Two electrons in a double well, in one dimension

Two electrons (ħ = m = 1) move in the continuum on the whole line, in the potential v(x) = −4.5 exp(−(x + 1)²) − 4 exp(−(x − 1)²). They have the softened Coulomb repulsion w(r) = 0.5/√(r² + 0.25). E is the lowest singlet, and E′ the lowest triplet.

Bounds, including those on v and orbital energies, are rounded outwards (lower ones down, upper ones up). Gaps come from the printed numbers.

Cutting the line at ±5 with Neumann conditions can only lower E, and v ≥ −0.001 outside. With one or two electrons out there, their repulsion dropped and the rest bounded as below, the energy is at least −3.565 − 0.001 = −3.566 or −2 × 0.001 = −0.002. So a lower bound for |x| < 5 holds on the whole line, up to −3.566.

Inside the cuts, orbitals 1 to 3 have energies of at least −3.565, −2.885, −1.456. Dropping w gives E ≥ −2 × 3.565 = −7.130.

A preliminary trial state gives E ≤ −6.58. Bazley's inequality w ≥ P[P(w + c)⁻¹P]⁻¹P − c holds for any projection P and shift c > 0. If P keeps the orbital products with energy under the cutoff −6.58 + c, all others stay at or above −6.58, and a finite matrix gives the bound. For the orbitals (1,1) alone, ⟨w⟩ ≈ 0.592 would become 1/0.8064 − 0.7 ≈ 0.540 at c = 0.7. The cutoff −5.88 keeps (1,1) and (1,2), where 1/(w + 0.7) ≈ [[0.806, −0.069], [−0.069, 0.806]]. From unrounded entries and orbital energies, H becomes [[−6.5806, 0.1067], [0.1067, −5.8999]], which gives −6.597. The best trial state's main configurations in the first eight orbitals have these uncertified weights.
orbitals | energy | in that matrix's lowest state | in the best trial state
(1,1) | −2 × 3.565 = −7.130 | 0.9771 | 0.9573
(1,2) | −3.565 − 2.885 = −6.450 | 0.0229 | 0.0245
(2,2) | −2 × 2.885 = −5.770 | left out | 0.0146
(1,3) | −3.565 − 1.456 = −5.021 | left out | 0.0026
(3,3) | −2 × 1.456 = −2.912 | left out | 0.0003
(2,3) | −2.885 − 1.456 = −4.341 | left out | 0.0002
all others | – | under 0.0005 | 0.0005

Rayleigh–Ritz with walls at ±5 gives upper bounds, and gaps are relative to w's effect, 0.549.
c | cutoff | Neumann states | lower | upper | gap | time
0.7 | −5.88 | 2 | −6.597 | −6.552 | 8.2% | 80 ms
3 | −3.58 | 6 | −6.5830 | −6.5788 | 0.77% | 80 ms
5 | −1.58 | 18 | −6.5820 | −6.5807 | 0.24% | 80 ms
10 | 3.42 | 61 | −6.58156 | −6.58135 | 0.038% | 0.098 s
30 | 23.42 | 231 | −6.5814977 | −6.5814921 | 0.0010% | 0.21 s
So −6.5814977 ≤ E ≤ −6.5814921. Removing one electron leaves one electron in [−3.56489, −3.56488], costing 3.0166021 to 3.0166177.

The same method encloses the other state.
state | bound without w (inside the cuts) | main orbitals and weight | lower | upper | minus E
lowest triplet | −6.450 | (1,2), over 99% | −6.1497941 | −6.1497913 | [0.4316980, 0.4317064]

Other repulsions give:
w | E | E′ − E
0.05/√(r² + 0.25) | [−7.07102, −7.07101] | [0.65211, 0.65213]
0.125/√(r² + 0.25) | [−6.98444, −6.98443] | [0.61105, 0.61108]
0.25/√(r² + 0.25) | [−6.84443, −6.84442] | [0.54631, 0.54633]
0.75/√(r² + 0.25) | [−6.34194, −6.34193] | [0.33762, 0.33764]